Error bounds on the dipole moment μ_z of ZnS

ZnS has a bond of 2.08 Å, with z pointing from Zn to S. Ĥ is the Coulomb Hamiltonian of 6 electrons (40 more are frozen) in 11 orbitals: 11σ² 5π⁴ of Hartree–Fock (RHF) in cc-pVTZ, and the span of their 8 most occupied MP2 natural virtuals. Its rounded integrals define a finite-basis problem, not the continuum one. Energies are in mEh, with totals counted from E(RHF) = −2175.349 Eh. The Fock levels are 11σ −378 (62% on S), 5π −318 (88% on S), 12σ 48 (66% on Zn), 6π 286, 13σ 544, 7π 611 and 2δ 649. Percentages are uncertified weights of orbitals on atoms and, below, of vectors in excitations i → a of the RHF determinant (only the largest are listed).

ψ is the lowest of 2345 ¹A₁ states (in C₂v), and A is the dipole moment μ_z, Σqz over all charges q, about the centre of nuclear charge (in D). Operators are projected on these states. Enclose ⟨A⟩ in ψ from the means E, a and standard deviations σ, Δ of Ĥ, A in trial states φ: the normalized Møller–Plesset wavefunctions through a given order. A sharp floor under the second level may be used. Bounds are rounded outwards. Widths are taken from the printed bounds; other table entries, intermediate steps and diagnostics use unrounded values.

As an exception, ratios quoted in the text come from the printed numbers. Bounds on sin θ are rounded up, and the worst-case cos θ down.

The one-electron matrix of A has the rounded eigenvalues −8.64, −8.58 (×2), −6.14 (×2), −4.6 (×2), −3.31, −0.25 (×2), 4.76, and the frozen electrons add 20.50. Filling the unrounded ones from either end with 3 pairs gives A₋ = −31.2 ≤ A ≤ A₊ = 29.1. Shell by shell, RHF gives 20.498 (frozen electrons) − 2×2.806 (11σ) − 4×5.538 (5π) ≈ −7.3. The determinant's Δ² = 2×4.95² (11σ → 12σ) + 4×2.69² (5π → 6π) + 4×1.68² (5π → 7π) + 2×1.65² (11σ → 13σ) ≈ 9.73², and its σ² = 414² is 21% 5π² → 2δ², 13% 11σ 5π → 12σ 6π and 11% 5π² → 6π². The second ¹A₁ level (75% 11σ → 12σ), rounded down, is β = 119. A verified Cholesky factorization of Ĥ − β plus a rank-one term proves that only ψ lies below it (this step needs the whole matrix, and is not timed below).

Write ψ = φ cos θ + χ sin θ, with χ ⊥ φ. Any admixture of levels above β adds to the spread of φ's energy, so (Temple, Eckart) tan θ ≤ σ/(β − E), which for order 1 is 147.9/(119 + 114.6): at worst, sin θ = 0.5350 and cos θ = 0.8448. If B ⪰ 0 has mean b in φ, Cauchy–Schwarz gives ⟨B⟩ ≥ ⟨ψ|B|φ⟩²/b ≥ (b cos θ − Δ sin θ)²/b for a positive bracket (Weinhold). Here a = −7.02 and Δ = 7.937. For B = A + 31.2 the bracket is 24.18×0.8448 − 7.937×0.5350 = 16.18, so ⟨A⟩ ≥ −31.2 + 16.18²/24.18 ≈ −20.4. For B = 29.1 − A the bracket is 36.12×0.8448 − 7.937×0.5350 = 26.27, so ⟨A⟩ ≤ 29.1 − 26.27²/36.12 ≈ 10.0.

The same steps for each trial state, with the milliseconds taken to find it, give:
φ | dimension | ms | E | σ | a | Δ | sin θ ≤ | lower | upper
RHF | 1 | <0.1 | 0.0 | 414 | −7.26 | 9.73 | 0.962 | A₋ | A₊
order 1 | 93 | 4 | −114.6 | 148 | −7.02 | 7.94 | 0.535 | −20.4 | 10.0
order 2 | 1265 | 8 | −124.9 | 45.8 | −7.00 | 7.62 | 0.185 | −10.6 | −3.0
order 3 | 2345 | 11 | −126.0 | 15.4 | −7.05 | 7.56 | 0.0626 | −8.1 | −5.9
order 4 | 2345 | 15 | −126.1 | 5.68 | −7.00 | 7.54 | 0.0232 | −7.37 | −6.63
order 6 | 2345 | 22 | −126.1 | 0.981 | −6.99 | 7.53 | 0.00401 | −7.05 | −6.92
order 8 | 2345 | 29 | −126.1 | 0.201 | −6.982 | 7.53 | 0.000822 | −6.995 | −6.969

The RHF value, −7.2646, is first excluded by order 6, and order 8 proves that correlation in this space raises ⟨A⟩ by 0.269 to 0.296 D. ⟨A⟩ is negative, as order 2 is the first to prove, so that the S end is the negative one. The width at order 8 is 9.1% of 0.285, the distance from RHF's −7.265 to the uncertified true −6.980.

Diagonalization (uncertified) gives E₀ = −126.13 and ⟨A⟩ = −6.9803, and locates the slack. For some of the trial states, the table compares the bound on sin θ that an exact E₀ would allow with the true value, and then shows what the error χ is made of and how much it changes ⟨A⟩:
φ | E − E₀ | Eckart's √((E − E₀)/(β − E₀)) | true sin θ | χ | unsigned cosine of χ and (A − a)φ | linear term, sin 2θ ⟨χ, Aφ⟩ | ⟨A⟩ − a
order 1 | 11 | 0.22 | 0.095 | 40% doubles | 0.017 | −0.026 | 0.036
order 2 | 1.2 | 0.071 | 0.034 | 52% doubles | 0.026 | 0.014 | 0.022
order 3 | 0.17 | 0.026 | 0.014 | 51% doubles | 0.33 | 0.071 | 0.072
order 4 | 0.026 | 0.011 | 0.0063 | 52% doubles | 0.25 | 0.024 | 0.024
order 6 | 0.00094 | 0.0020 | 0.0013 | 44% doubles | 0.37 | 0.0075 | 0.0075

At order 2, the bound on sin θ is 5.4 times the truth: it allows for an error only 245 above E₀, while the root-mean-square excitation is 1340. For order 2, (A − a)φ is 84% singles and χ mainly doubles, and taking the two as parallel overstates the linear term 38-fold.

With order 8's sin θ ≤ 0.000822, other observables are bounded too:
observable | range | RHF | a | Δ | lower | upper
electric field gradient at S, Σq(3z² − r²)/r⁵ over all other charges q, about that nucleus (in a.u.) | [−9.6, 14.9] | 2.856 | 2.614 | 4.65 | 2.606 | 2.623
number of promoted electrons, the total occupation of the orbitals that RHF leaves empty | [0, 6] | 0 | 0.2076 | 0.636 | 0.2065 | 0.2087

Varying Zn–S, with new orbitals, order 8 gives:
Zn–S | β − E | σ | sin θ ≤ | range | a | Δ | lower | upper
1.80 Å | 289 | 0.124 | 0.000428 | [−28.8, 27.2] | −6.325 | 7.07 | −6.332 | −6.319
2.08 Å | 245 | 0.201 | 0.000822 | [−31.2, 29.1] | −6.982 | 7.53 | −6.995 | −6.969
2.40 Å | 213 | 0.505 | 0.00238 | [−34.5, 29.8] | −7.177 | 7.86 | −7.215 | −7.139
2.80 Å | 154 | 1.39 | 0.00904 | [−38, 33.7] | −6.93 | 8.10 | −7.08 | −6.77
3.30 Å | 96 | 6.07 | 0.0630 | [−41, 63] | −4.4 | 8.31 | −5.6 | −3.0

So ⟨A⟩ is lower at 2.40 Å than at any other value shown.